Certified bond orders and charges of an acyclic C₁₂H₁₄ dication in the Hubbard model

The neutral parent is C₁₂H₁₄, with the SMILES [CH2]C(=C)C(=C)C([CH2])=CC(=C)C=C. Its 12 carbons, numbered in that order, have one π orbital each, and the 11 bonds are 1–2–3, 4–5, 6–7, 8–9–10, 11–12, 2–4, 4–6, 6–8 and 9–11. The Hamiltonian is H = −t Σ hᵢⱼ + U Σ nᵢ↑nᵢ↓, where hᵢⱼ = Σσ (c†ᵢσ cⱼσ + h.c.) hops along a bond. Here t = 1 and U = 3, so energies are in units of t.

Consider the lowest state of this finite lattice model with 10 π electrons and total spin S = Sᶻ = 0, or the equal mixture if there are several. We bound its expectation values of 12 local operators X, such as h₁₁,₁₂, n₁₁, n₁↑n₁↓ and S₁₁·S₁₂. A bond's order is ⟨hᵢⱼ⟩/2.

Bounds are rounded outwards (lower ones down, upper ones up, after a tiny safety margin that can shift even round values). Ratios and percentages come from the printed numbers.

The Hückel levels are ±2.206, ±1.848, ±1.338, ±0.765, ±0.587 and 0 (twice), so 10 free electrons close a shell below a gap of 0.587. A Lanczos vector of spin 0 over 627,264 determinants shows that the lowest singlet has ⟨H⟩ ≤ −8.9442, against −7.6911 for the best determinant found, a correlation energy of 1.2531. So that singlet's ⟨X⟩ lies between the least and greatest values over all moments that obey its ceiling on ⟨H⟩, make ⟨A†B⟩ a positive semidefinite matrix, and have ⟨A†Z⟩ = 0 for Z = Σnᵢ − 10 and the total Sᶻ and S⁺. They are also invariant under spin rotations and the symmetry (1↔3). A and B run over 1, cᵢσ, nᵢ, nᵢ↑nᵢ↓, cᵢ↑cᵢ↓ and the spins Sᵢ and the families below, together with adjoints, spin-rotated images and i ↔ j.

level | added | moments | ⟨H⟩ ≥ | room under the ceiling | room/correlation energy | seconds for all X
1 | nᵢ↓cᵢ↑ on the 12 atoms | 580 | −9.9257 | 0.9815 | 78% | 5.8
2 | Sᶻᵢcⱼ↑ + S⁻ᵢcⱼ↓ on the 11 bonds | 1115 | −9.3239 | 0.3797 | 30% | 21
3 | c†ⱼ↓cᵢ↑cᵢ↓ on the 11 bonds | 1914 | −9.2728 | 0.3286 | 26% | 81
4 | stationarity conditions, ⟨[H, A†B]⟩ = 0, true of any eigenstate, for A and B of the form cᵢ↑ or nᵢ↓cᵢ↑ | 2060 | −9.2545 | 0.3103 | 25% | 130

Each end of each interval on ⟨X⟩ has its own verified certificate.

X | free electrons | level 1 | level 2 | level 3 | level 4 | symmetry-averaged trial state
h₁₂ | 1.318 | [0.35, 1.42] | [0.64, 1.39] | [0.672, 1.372] | [0.758, 1.269] | 1.139
h₂₄ | 0.712 | [−0.47, 1.64] | [0.03, 1.41] | [0.089, 1.368] | [0.246, 1.162] | 0.715
h₄₅ | 1.714 | [−0.09, 1.97] | [0.46, 1.83] | [0.522, 1.809] | [0.642, 1.570] | 1.412
h₄₆ | 0.738 | [−0.46, 1.67] | [0.05, 1.43] | [0.111, 1.388] | [0.259, 1.189] | 0.689
h₁₁,₁₂ | 1.833 | [0.03, 2.00] | [0.57, 1.92] | [0.649, 1.896] | [0.791, 1.598] | 1.504
h₁₁,₁₂ − h₄₆ | 1.095 | [−0.97, 2.07] | [−0.43, 1.53] | [−0.344, 1.472] | [−0.078, 1.203] | 0.815
n₁ | 0.500 | [0.25, 1.21] | [0.40, 1.08] | [0.425, 1.065] | [0.494, 1.005] | 0.658
n₁₁ | 1.000 | [0.14, 1.44] | [0.42, 1.27] | [0.468, 1.246] | [0.590, 1.059] | 0.973
n₁↑n₁↓ | 0.062 | [−0.01, 0.24] | [−0.001, 0.137] | [−0.001, 0.131] | [0.004, 0.092] | 0.020
n₄↑n₄↓ | 0.250 | [−0.01, 0.49] | [0.00, 0.34] | [0.003, 0.319] | [0.021, 0.203] | 0.130
S₂·S₄ | −0.048 | [−0.68, 0.68] | [−0.41, 0.13] | [−0.381, 0.113] | [−0.349, 0.103] | −0.072
S₁₁·S₁₂ | −0.315 | [−0.75, 0.75] | [−0.68, 0.05] | [−0.670, 0.002] | [−0.567, −0.035] | −0.505

No level proves that bond 11–12 has a higher order than 4–6, that the interaction lowers ⟨n₁↑n₁↓⟩, that the interaction lowers ⟨S₁₁·S₁₂⟩, that atom 11 has a positive π charge or that atom 1 has a positive π charge, as in the trial state. Subtracting level 4's intervals of h₁₁,₁₂ and h₄₆ would give [−0.398, 1.339], 1.36 times as wide as bounding the difference itself. Stationarity narrows the intervals by 9% for S₂·S₄ up to 42% for n₄↑n₄↓.

A worse trial state raises the ceiling. At level 3 the interval for h₄₆ then grows like this:

ceiling raised by | room | interval | width/√room
0 | 0.3286 | [0.111, 1.388] | 2.2
0.3 | 0.6286 | [−0.179, 1.568] | 2.2
1 | 1.3286 | [−0.656, 1.806] | 2.1
5 | 5.3286 | [−1.865, 2.001] | 1.7

From the first row to the third, the width goes as the room to the power 0.47, near the ½ expected if the least energy at fixed ⟨X⟩ is quadratic in ⟨X⟩.